Electrons at fillings 1/4, 2/5 and 5/7 of a Landau level that is 75% n = 1 and 25% n = 0, with Yukawa repulsion

Spin-polarized electrons on the infinite plane are confined to a Landau level that is 75% n = 1 and 25% n = 0, with ν particles per flux quantum. Lengths are in magnetic lengths ℓ, and energies in e²/ℓ. The pair potential is v(r) = exp(−r)/r, with transform v̂(k) = 2π/√(k² + 1). The level's form factor is F = 1 − (3/8)x, with x = k². We bound ε, the least interaction energy per particle less the uniform mean field, in this projected model.

Bounds are rounded outwards: lower ones and their terms down, and upper ones (the trial states' energies) up. Gaps and percentages come from the printed numbers.

The guiding centres Rⱼ have a structure factor s = ⟨|Σⱼ exp(ik·Rⱼ)|²⟩/N ≥ 0, averaged over angles and without the mean density's peak. Write x = k² and [f] = ∫s f exp(−x/2) dx. A particle has on average aₘ = 2ν − 2(−1)ᵐ + [Lₘ] ≥ 0 partners of relative angular momentum m, with Laguerre's Lₘ(x). The statistics make aₘ = 0 for even m. Pairs of holes can't be negative in number either, so aₘ ≥ 8 − 4/ν for odd m. With U = (1 − (3/8)x)² v̂/(4π), ε = ε₀ + [U]/2, where ε₀ = −½∫U exp(−x/2) dx = −0.18567, rounded down. Since s ≥ 0, any W ≤ U has [W] ≤ [U]. A certificate is a W whose moment the constraints bound from below. Interval arithmetic proves each inequality for all x > 0.

Those are the pair constraints. For three-fermion operators O, ⟨O†O + OO†⟩ ≥ 0 gives matrix conditions on the same unknowns. T2 is for a pair with odd m and a hole with angular momentum j about it, up to some m + j. Its diagonal is aₘ/4 + [ψ] ≥ 1, where ψ = 2(i!/(i + l)!) xˡ Lᵢ⁽ˡ⁾(x)² exp(−x/2), i = min(m, j) and l = |m − j|. T1 is for three particles, up to some total angular momentum, and starts with 3a₁ + a₃ ≥ 16 − 16/(3ν).

ν = 1/4. Use T2 for m = 1 and j = 2, with ψ = x(2 − x)² exp(−x/2).
W = 0.1374L₀ + 0.062775L₁ + 0.0552L₂ + 0.0048L₃ + 0.0167ψ = 0.260175 − 0.187575x + 0.0696x²/2 − 0.0048x³/6 + 0.0167ψ ≤ U

x | 0.5 | 1 | 2 | 4 | 6.9 | 10.3 | 15
U | 0.2695 | 0.1381 | 0.0180 | 0.0559 | 0.4483 | 1.219 | 2.674
W | 0.1896 | 0.1167 | 0.0178 | 0.0516 | 0.4478 | 1.215 | 2.600

So [W] = 0.26675 − 0.52035ν + 0.0586a₁ + 0.0048a₃ + 0.0167(a₁/4 + [ψ] − 1), and ε ≥ −0.18567 + 0.06833 = −0.11734.

ν = 2/5.
W = 0.12581L₀ + 0.05071L₁ + 0.05884L₂ + 0.00865L₃ = 0.24401 − 0.19434x + 0.08479x²/2 − 0.00865x³/6 ≤ U

x | 0.5 | 1 | 2 | 2.8 | 4 | 7.2 | 10 | 15
U | 0.2695 | 0.1381 | 0.0180 | 0.0006 | 0.0559 | 0.5046 | 1.140 | 2.674
W | 0.1573 | 0.0906 | 0.0134 | 0.0006 | 0.0527 | 0.5044 | 1.098 | 2.002

So [W] ≥ 0.07843 + 0.02476a₁ + 0.00865(3a₁ + a₃ − 8/3), and ε ≥ −0.18567 + 0.03921 = −0.14646.

ν = 5/7.
W = 0.1428L₀ + 0.0605L₁ + 0.0619L₂ + 0.0086L₃ = 0.2738 − 0.2101x + 0.0877x²/2 − 0.0086x³/6 ≤ U

x | 0.5 | 1 | 2.2 | 4 | 8.5 | 15
U | 0.2695 | 0.1381 | 0.0086 | 0.0559 | 0.7763 | 2.674
W | 0.1795 | 0.1061 | 0.0086 | 0.0433 | 0.7759 | 2.151

So [W] ≥ 0.04589 + 0.0605(a₁ − 12/5) + 0.0086(a₃ − 12/5), and ε ≥ −0.18567 + 0.02294 = −0.16273.

Upper bounds come from Hartree–Fock states. Uniform occupation gives νε₀, and each density wave adds its direct energy less its exchange. Laughlin's 1/p state has aₘ = 0 for m < p, so its energy is at most the largest that the constraints then allow. One crystal that converged poorly, and two with nearly the same aₘ as others, are left out.

State | ν = 1/4 | ν = 2/5 | ν = 5/7
uniform occupation | −0.0464 | −0.0742 | −0.1326
stripes | −0.0891 (period 4.4) | −0.1154 (period 4.1) | −0.1500 (period 4.3)
triangular Wigner crystal | −0.1031 | −0.1228 | −0.1553 (of holes)
Laughlin fluid | −0.0646 (1/3 with quasiholes) | – | –
triangular crystal of 2-particle bubbles | – | −0.1103 | −0.1427 (of holes)
triangular crystal of 3-particle bubbles | – | −0.0916 | –
domains of Laughlin's 1/3 and 2/3 | – | −0.0973 | –

Optimized lower bounds follow, first from the pair constraints up to a given m, and last with one group of them left out.

Constraints | ν = 1/4 | ν = 2/5 | ν = 5/7 | Time
s ≥ 0 alone | −0.1857 | −0.1857 | −0.1857 | –
m ≤ 1 | −0.1857 | −0.1857 | −0.1857 | 0.02 s
m ≤ 3 | −0.1181 | −0.1538 | −0.1628 | 0.03 s
m ≤ 5 | −0.1149 | −0.1497 | −0.1622 | 0.05 s
m ≤ 7 | −0.1149 | −0.1497 | −0.1620 | 0.05 s
m ≤ 11 | −0.1146 | −0.1484 | −0.1619 | 0.06 s
m ≤ 15 | −0.1144 | −0.1483 | −0.1619 | 0.1 s
m ≤ 19 | −0.1144 | −0.1483 | −0.1619 | 0.1 s
pairs and T1 to 15 | −0.1144 | −0.1449 | −0.1619 | 0.2 s
pairs and T2 to 4 | −0.1144 | −0.1483 | −0.1619 | 0.1 s
pairs and T2 to 10 | −0.1137 | −0.1398 | −0.1600 | 0.4 s
pairs and T1 to 15 and T2 to 16 | −0.1122 | −0.1392 | −0.1596 | 0.8 s
m ≤ 19 without the statistics' zeros | −0.1147 | −0.1534 | −0.1621 | –
m ≤ 19 without aₘ ≥ 0 | −0.1434 | −0.1519 | −0.1619 | –
m ≤ 19 without hole pairs | – | – | −0.1696 | –

With gaps relative to the best trial state's gain over uniform occupation:
At ν = 1/4, −0.1122 ≤ ε ≤ −0.1031 (16%); T1 and T2 close 19% of the gap that pairs leave.
At ν = 2/5, −0.1392 ≤ ε ≤ −0.1228 (34%); T1 and T2 close 36% of the gap that pairs leave.
At ν = 5/7, −0.1596 ≤ ε ≤ −0.1553 (19%); T1 and T2 close 35% of the gap that pairs leave.

The first amplitudes at the relaxations' optima are uncertified, and 0 means under 0.0005.

m | 1 | 3 | 5 | 7
pseudopotential Vₘ | 0.111 | 0.0320 | 0.00826 | 0.00301
ν = 1/4: aₘ with pair constraints | 0 | 0 | 0.60 | 5.27
with T1 and T2 | 0 | 0 | 2.19 | 1.49
in the best trial state | 0.06 | 0.54 | 1.42 | 1.78
ν = 2/5: aₘ with pair constraints | 0 | 2.04 | 4.33 | 0.09
with T1 and T2 | 0.11 | 2.69 | 2.11 | 1.08
in the best trial state | 0.58 | 2.01 | 2.11 | 1.28
ν = 5/7: aₘ with pair constraints | 2.40 | 2.40 | 3.49 | 3.83
with T1 and T2 | 2.40 | 2.59 | 3.49 | 2.99
in the best trial state | 2.45 | 2.76 | 3.12 | 3.10